An electron in a layer with a magnetic field: Temple and Lehmann bounds

In effective atomic units, H = −½ d²/dz² + 0.125z² acts in the 1D continuum region 0 < z < 3, with ψ = 0 on both walls. A magnetic field B = 0.5 lies in the plane of the walls, and the momentum along them centres its parabola at z = 0. Enclose E, the lowest level.

Bounds, including intermediate ones, are rounded outwards (lower ones down, upper ones up). Gaps and percentages come from the printed numbers.

If E < ρ ≤ E₂, the second level, then (H − E)(H − ρ) ≥ 0. That gives Temple's E ≥ ⟨H⟩ − variance/(ρ − ⟨H⟩) whenever ⟨H⟩ < ρ. Since 0.125z² ≥ 0, and the second level without it is at least 2.193, E₂ ≥ 2.193. Rounding down, take ρ = 2.1.

Put z = 3x and write ψ = f(x). On 0 < x < 1,
  Hf = [−4f″ + 81x² f]/72.
The measure is dx, and f needs f(0) = 0 and f(1) = 0. The first three basis functions are
  f₁ = x − x²,  Hf₁ = 1/9 + (9/8)x³ − (9/8)x⁴
  f₂ = x² − x³,  Hf₂ = −1/9 + (1/3)x + (9/8)x⁴ − (9/8)x⁵
  f₃ = x³ − x⁴,  Hf₃ = −(1/3)x + (2/3)x² + (9/8)x⁵ − (9/8)x⁶
i, j | ⟨fᵢ, fⱼ⟩ | ⟨fᵢ, Hfⱼ⟩ | ⟨Hfᵢ, Hfⱼ⟩
1, 1 | 1/30 | 221/7560 | 21677/725760
1, 2 | 1/60 | 193/12096 | 4169/207360
2, 2 | 1/105 | 359/30240 | 48751/1995840
1, 3 | 1/105 | 101/10080 | 973/57024
2, 3 | 1/168 | 5/576 | 179209/7983360
3, 3 | 1/252 | 13/1848 | 410471/17297280

Alone, f₁ has ⟨H⟩ = 221/252 ≈ 0.877 and variance 0.1269. Subtracting 0.1269/1.223 ≈ 0.104 gives E ≥ 0.773.
The 2×2 secular equation 48384ε² − 173472ε + 112733 = 0 has roots 0.85263 and 2.7327 (rounded up), so E ≤ 0.85263. Lehmann's vector, which maximizes the Temple bound, is near
  f = 3f₁ − f₂ = 3x − 4x² + x³,
  Hf = 4/9 − (1/3)x + (27/8)x³ − (9/2)x⁴ + (9/8)x⁵,
with ⟨H⟩ = 1355/1584 ≈ 0.8554 and variance 0.092049. Subtracting 0.092049/1.2446 ≈ 0.0740 gives E ≥ 0.7814.
The 3×3 secular equation 152064ε³ − 1466880ε² + 3640988ε − 2119747 = 0 has roots 0.84417, 2.7110 and 6.0914 (rounded up), so E ≤ 0.84417. Lehmann's vector is near
  f = 4f₁ + 3f₂ − 4f₃ = 4x − x² − 7x³ + 4x⁴,
  Hf = 1/9 + (7/3)x − (8/3)x² + (9/2)x³ − (9/8)x⁴ − (63/8)x⁵ + (9/2)x⁶,
with ⟨H⟩ = 179989/211200 ≈ 0.852221 and variance 0.022114. Subtracting 0.022114/1.2478 ≈ 0.017722 gives E ≥ 0.8344.

More polynomials close the gap, which is given relative to Δ = E₂ − E ≈ 1.72:
functions | Ritz upper | Temple with Ritz's vector | Lehmann lower | gap/Δ | seconds
1 | 0.88 | 0.77 | 0.77 | 0.064 | 0.001
2 | 0.853 | 0.772 | 0.782 | 0.041 | 0.002
3 | 0.8442 | 0.8182 | 0.8347 | 0.0055 | 0.003
4 | 0.84229 | 0.84110 | 0.84173 | 3.3e-4 | 0.004
6 | 0.8422516 | 0.8422486 | 0.8422503 | 7.6e-7 | 0.007
8 | 0.8422515228 | 0.8422515072 | 0.8422515172 | 3.3e-9 | 0.01

The lower bound that each floor gives, with three functions (the last is min Hψ/ψ for a polynomial with one node):
floor | ρ | Lehmann
potential's minimum | 2.193 | 0.83619
local energy | 2.55 | 0.84087
At ρ = 2.1, raising the lower bound from 0.8347 to 0.8422515172 closes 79% of the 3-function gap.

The lowest level of H + gz is concave in g, with slope ⟨z⟩. Local-energy bounds put it above 0.855983 at g = 0.01, above 0.828487 at g = −0.01 and below 0.842252 at g = 0. The two chords give 1.3731 ≤ ⟨z⟩ ≤ 1.3765.